The Neumann gap of a polyomino of 23 squares

· · · A B · · ·
· · · · C · · ·
· · · · D E F ·
G H · I J K L M
N O P Q R S · ·
· · T U V · · ·
· · W · · · · ·

With ∂ψ/∂n = 0 on the boundary of these 23 unit squares, the continuum −∇² has λ₁ = 0. Bound λ₂. Refine the bounds with high-order elements.

Bounds are rounded outwards (lower ones down, upper ones up). Widths come from the printed bounds.

Let m be the mean of ψ on a square. Over adjacent pairs, Σ(m − m′)² ≤ ∫|∇ψ|², and the variance within the squares is at most ∫|∇ψ|²/π². Adding the variances between and within them gives 1/λ₂ ≤ 1/a + 1/π², where a is the gap of the squares' graph Laplacian.

Dropping EK, FL, GN, IQ, KS, TU and UV leaves a tree. Join every pair of squares by its path. By Cauchy–Schwarz, 23/a is at most the largest total length of the paths through one link.

link | smaller side | sizes | each side's summed distances to it | total length
JR | ABCDEFIJKLM | 11, 12 | 22, 30 | 11×12 + 12×22 + 11×30 = 726
QR | GHNOPQTUW | 9, 14 | 19, 35 | 9×14 + 14×19 + 9×35 = 707
PQ | GHNOPTW | 7, 16 | 11, 50 | 7×16 + 16×11 + 7×50 = 638
DJ | ABCDEF | 6, 17 | 9, 49 | 6×17 + 17×9 + 6×49 = 549
OP | GHNO | 4, 19 | 4, 69 | 4×19 + 19×4 + 4×69 = 428
CD | ABC | 3, 20 | 3, 69 | 3×20 + 20×3 + 3×69 = 327
JK | KLM | 3, 20 | 3, 58 | 3×20 + 20×3 + 3×58 = 294
BC | AB | 2, 21 | 1, 89 | 2×21 + 21×1 + 2×89 = 241
HO | GH | 2, 21 | 1, 89 | 2×21 + 21×1 + 2×89 = 241
KL | LM | 2, 21 | 1, 78 | 2×21 + 21×1 + 2×78 = 219
PT | TW | 2, 21 | 1, 74 | 2×21 + 21×1 + 2×74 = 211
DE | EF | 2, 21 | 1, 72 | 2×21 + 21×1 + 2×72 = 207
AB | A | 1, 22 | 0, 110 | 22 + 110 = 132
GH | G | 1, 22 | 0, 110 | 22 + 110 = 132
LM | M | 1, 22 | 0, 99 | 22 + 99 = 121
TW | W | 1, 22 | 0, 95 | 22 + 95 = 117
EF | F | 1, 22 | 0, 93 | 22 + 93 = 115
NO | N | 1, 22 | 0, 91 | 22 + 91 = 113
QU | U | 1, 22 | 0, 67 | 22 + 67 = 89
IJ | I | 1, 22 | 0, 63 | 22 + 63 = 85
RS | S | 1, 22 | 0, 62 | 22 + 62 = 84
RV | V | 1, 22 | 0, 62 | 22 + 62 = 84

So a ≥ 23/726 and λ₂ ≥ 0.0315. The full Laplacian has the diagonal (1, 2, 2, 3, 3, 2, 2, 2, 2, 4, 4, 3, 1, 2, 3, 3, 4, 4, 2, 3, 3, 2, 1). With 0.0942 taken off it, the pivots are 0.906, 0.802, 0.659, 1.39, 2.19, 1.45, 1.91, 1.38, 1.91, 2.35, 2.43, 1.32, 0.149, 1.18, 0.570, 1.15, 2.08, 0.739, −14.7, 1.81, 1.73, 1.41, 0.0015. Only S's is negative, so a > 0.0942 and λ₂ ≥ 0.0933. From above, try a bilinear ψ with these corner values:

  ·   ·   · −21 −21 −20   ·   ·   ·
  ·   ·   · −21 −19 −18   ·   ·   ·
  ·   ·   ·   · −13 −12 −10 −10   ·
 22  21  21   0  −5  −8  −9 −10 −11
 22  21  17   5   0  −4  −7 −10 −11
 22  20  13   8   3  −1  −4   ·   ·
  ·   ·  10   9   4   2   ·   ·   ·
  ·   ·  10  10   ·   ·   ·   ·   ·

Summed from A to W, ∫|∇ψ|² = (16 + 30 + 222 + 238 + 48 + 4 + 6 + 64 + 300 + 196 + 82 + 34 + 6 + 16 + 228 + 484 + 204 + 150 + 108 + 76 + 156 + 82 + 4)/6 = 459, ∫ψ² = (15136 + 13704 + 8760 + 3364 + 3444 + 3424 + 16644 + 14428 + 150 + 748 + 1804 + 2932 + 3972 + 16264 + 11454 + 4390 + 678 + 84 + 630 + 3634 + 1374 + 184 + 3424)/36 = 7257/2 and ∫ψ = 13/4. Without its mean, ψ gives λ₂ ≤ 0.127. On triangles of diameter h, Crouzeix–Raviart elements with Liu's correction, and conforming linear ones, give these lower and upper bounds:

h | edges | lower | upper | width/upper | time
1 | 155 | 0.101 | 0.129 | 22% | 10 ms
1/2 | 586 | 0.108 | 0.120 | 10% | 20 ms
1/4 | 2276 | 0.1117 | 0.1159 | 3.6% | 50 ms
1/8 | 8968 | 0.1129 | 0.1146 | 1.5% | 0.3 s (also bounding λ₃ to λ₆)

The finest mesh also proves λ₃ ≥ ρ = 0.238. For a normalized trial state u of energy Λ < ρ and a field σ with div σ = −Λu and σ·n = 0 on the walls, let η² = ∫|σ − ∇u|². Lehmann–Goerisch gives 1/λ₂ ≤ 1/Λ + ρη²/(Λ²(ρ − Λ)).

degree | triangles | η² | lower | upper Λ | width/upper | time
2 | 92 | 0.003233 | 0.1099 | 0.115979 | 5.2% | 20 ms
3 | 332, graded | 4.2×10⁻⁵ | 0.113659 | 0.113740 | 0.071% | 30 ms
4 | 572, graded | 1.2×10⁻⁶ | 0.1137079 | 0.1137102 | 0.0020% | 0.1 s